Handy–Bessis bounds for the double well x⁶ − 0.1x⁴

A particle on the whole line has H = ½p² + V, with V = x⁶ − 0.1x⁴ and ħ = m = 1. V has local minima of −1.48×10⁻⁴ at x ≈ ±0.258; a local maximum of 0 at x = 0. Bound the lowest level, E₀.

Bounds, including derived ones, are rounded outwards (lower ones down, upper ones up). Widths come from the printed numbers.

The lowest state has no node, so μₜ = ∫xᵗψ dx are the moments of a positive measure. For a test function h, (H − E)h = R with
  R = −0.5h″ + (x⁶ − 0.1x⁴ − E)h.
At E = E₀, ∫Rψ dx = 0. Taking h = xᵗ for even t gives
  μₜ₊₆ − 0.1μₜ₊₄ − Eμₜ − 0.5t(t − 1)μₜ₋₂ = 0
With μ₀ = 1, in terms of E, μ₂ and μ₄,
  μ₆ = E + 0.1μ₄
  μ₈ = 1 + 0.1E + Eμ₂ + 0.01μ₄
  μ₁₀ = 0.1 + 0.01E + 6μ₂ + 0.1Eμ₂ + 0.001μ₄ + Eμ₄
  μ₁₂ = (100 + 10E + 10000E² + 6000μ₂ + 100Eμ₂ + 150001μ₄ + 2000Eμ₄)/10000
  μ₁₄ = (100 + 2900010E + 20000E² + 6000μ₂ + 100Eμ₂ + 100000E²μ₂ + 430001μ₄ + 3000Eμ₄)/100000

Their Hankel matrix must be positive. For instance,
  μ₂μ₆ − μ₄² = Eμ₂ + 0.1μ₂μ₄ − μ₄² ≥ 0
  μ₄μ₈ − μ₆² = −E² + μ₄ − 0.1Eμ₄ + Eμ₂μ₄ ≥ 0
Where that fails, some h has R > 0, which the integral above forbids at E₀. At E = 0.5,
  h = x⁴ − 6x² + 10
  h″ = 12x² − 12
  R = x¹⁰ − 6.1x⁸ + 10.6x⁶ − 1.5x⁴ − 3x² + 1
R is positive, with minimum 0.080 at x ≈ ±0.667. As h > 0 too, the local energy E + R/h exceeds E, and E₀ > 0.5 (Barta).
At E = 0.86,
  h = x⁶ − 10x⁴ + 40x² − 47
  h″ = 30x⁴ − 120x² + 80
  R = x¹² − 10.1x¹⁰ + 41x⁸ − 51.86x⁶ − 1.7x⁴ + 25.6x² + 0.42
R is positive, with minimum 0.42 at x = 0. Here h changes sign at x ≈ ±1.39. Kept only where h < 0, so that hR < 0, the test function is a trial state of energy below E, so E₀ < 0.86.
The table has the best bounds found as more moments are used, each with an exactly checked h. Diagonalization guides the search for E. The interval's width is relative to the first excitation energy, E₁ − E₀ ≈ 1.86.

moments up to | largest parity block | E₀ | width | seconds
x⁶ | 2 | ≥ −0.01 | — | 0.02
x⁸ | 3 | ≥ −0.01 | — | 0.02
x¹⁰ | 3 | ≥ 0.54 | — | 0.03
x¹² | 4 | [0.58, 0.80] | 0.12 | 0.03
x¹⁴ | 4 | [0.58, 0.686] | 0.057 | 0.03
x¹⁶ | 5 | [0.638, 0.686] | 0.026 | 0.04
x²⁰ | 6 | [0.654, 0.6643] | 0.0055 | 0.04
x²⁴ | 7 | [0.66276, 0.6642] | 7.7×10⁻⁴ | 0.04
x²⁸ | 8 | [0.66303, 0.66320] | 9.1×10⁻⁵ | 0.06
x³² | 9 | [0.663106, 0.6631297] | 1.3×10⁻⁵ | 0.06
x⁴⁰ | 11 | [0.66312541, 0.66312590] | 2.6×10⁻⁷ | 0.1

Any positive factor may multiply both the measure and the test function, which changes the recursion. With moments up to x¹², and factors scaled to the diagonalized state's size:

factor | E₀ | width
exp(−0.4x²) | [0.628, 0.86] | 0.12
exp(−x²) | [0.55, 0.72] | 0.091
exp(−2x²) | [0.619, 0.77] | 0.081
exp(−0.3x⁴) | [0.52, 0.73] | 0.11
exp(−0.7x⁴) | ≤ 0.83 | —
exp(−2x⁴) | ≤ 1.09 | —

With the factor exp(−2x²),
  R = −0.5h″ + 4xh′ + (x⁶ − 0.1x⁴ − 8x² + 2 − E)h
  μₜ₊₆ − 0.1μₜ₊₄ − 8μₜ₊₂ + [2(2t + 1) − E]μₜ − 0.5t(t − 1)μₜ₋₂ = 0
At E = 0.6,
  h = x⁶ + 10x⁴ + 16x² + 11.6
  h′ = 6x⁵ + 40x³ + 32x
  h″ = 30x⁴ + 120x² + 32
  R = x¹² + 9.9x¹⁰ + 7x⁸ − 44.6x⁶ + 29.84x⁴ − 2.4x² + 0.24
R is positive, with minimum 0.19 at x ≈ ±0.211. Also h > 0, so E₀ > 0.6.
At E = 0.675,
  h = x⁸ − 1.4x⁶ − 4.2x⁴ − 8x² − 6
  h′ = 8x⁷ − 8.4x⁵ − 16.8x³ − 16x
  h″ = 56x⁶ − 42x⁴ − 50.4x² − 16
  R = x¹⁴ − 1.5x¹² − 12.06x¹⁰ + 36.945x⁸ − 35.055x⁶ + 12.835x⁴ − 1.4x² + 0.05
R is positive, with minimum 0.0035 at x ≈ ±0.275. Here h changes sign at x ≈ ±1.86, so E₀ < 0.675.

moments up to | E₀ with this factor | width | seconds
x⁶ | ≥ −7.02 | — | 0.02
x⁸ | [−0.91, 2.21] | 1.7 | 0.02
x¹⁰ | [0.60, 1.13] | 0.28 | 0.02
x¹² | [0.619, 0.77] | 0.081 | 0.03
x¹⁴ | [0.619, 0.672] | 0.028 | 0.03
x¹⁶ | [0.649, 0.6679] | 0.010 | 0.04
x²⁰ | [0.66264, 0.6646] | 0.0011 | 0.04
x²⁴ | [0.66298, 0.66318] | 1.1×10⁻⁴ | 0.05
x²⁸ | [0.663119, 0.663140] | 1.1×10⁻⁵ | 0.06
x³² | [0.6631244, 0.6631264] | 1.1×10⁻⁶ | 0.07
x⁴⁰ | [0.66312570, 0.66312573] | 1.6×10⁻⁸ | 0.1

E₀ is concave in the coefficient of x⁶ in V, with slope ⟨x⁶⟩. The same method gives E₀ ≥ 0.6444507 at 0.9 and E₀ ≥ 0.6803794 at 1.1. The chords to E₀ ≤ 0.66312573 at 1 put ⟨x⁶⟩ in [0.172, 0.187], and diagonalization gives 0.179.

Perturbation theory about the oscillator 2x², whose lowest state is exp(−x²), multiplies that state by 1 + h₁ + h₂ + …, with
  h₁ = (273x² − 138x⁴ − 80x⁶)/960
  h₂ = (340047x² + 251541x⁴ + 59244x⁶ + 40884x⁸ + 33600x¹⁰ + 6400x¹²)/1843200
Its partial sums, of the terms as rounded, compare with the best bounds on E₀ as follows.

order | energy term | sum | (sum − nearer bound)/(E₁ − E₀)
0 and 1 | 229/320 ≈ 0.7156 | 0.7156 | 0.028
2 | ≈ −0.1845 | 0.5311 | −0.071
3 | ≈ 1.1288 | 1.6599 | 0.54
4 | ≈ −13.3751 | −11.7152 | −6.7
5 | ≈ 245.9987 | 234.2835 | 130

Let E* be the lowest level for odd states. With test functions x exp(−2x²) h,
  R = −0.5h″ + (4x − x⁻¹)h′ + (x⁶ − 0.1x⁴ − 8x² + 6 − E)h
  μₜ₊₆ − 0.1μₜ₊₄ − 8μₜ₊₂ + [2(2t + 3) − E]μₜ − 0.5t(t + 1)μₜ₋₂ = 0
  μ₆ = −6 + E + 8μ₂ + 0.1μ₄
  μ₈ = 2.4 + 0.1E − 13.2μ₂ + Eμ₂ + 8.01μ₄
  μ₁₀ = −47.76 + 8.01E + 72.68μ₂ + 0.1Eμ₂ − 20.399μ₄ + Eμ₄
At E = 2.36,
  h = x⁸ + 1000x⁴ + 1800x² + 1510
  h′ = 8x⁷ + 4000x³ + 3600x
  h″ = 56x⁶ + 12000x² + 3600
  R = x¹⁴ − 0.1x¹² + 992x¹⁰ + 1735.64x⁸ − 6706x⁶ + 5089x⁴ − 1128x² + 96.4
R is positive, with minimum 20 at x ≈ ±0.395. Also h > 0, so E* > 2.36.
At E = 2.55,
  h = x⁸ − 0.7x⁶ − 4.3x⁴ − 9.8x² − 8.5
  h′ = 8x⁷ − 4.2x⁵ − 17.2x³ − 19.6x
  h″ = 56x⁶ − 21x⁴ − 51.6x² − 19.6
  R = x¹⁴ − 0.8x¹² − 12.23x¹⁰ + 31.68x⁸ − 28.335x⁶ + 10.315x⁴ − 1.21x² + 0.075
R is positive, with minimum 0.031 at x ≈ ±0.291. Here h changes sign at x ≈ ±1.80, so E* < 2.55.
Moments up to x⁴⁰ put E* in [2.52389512, 2.52389521], and E* − E₀ in [1.86076939, 1.86076951].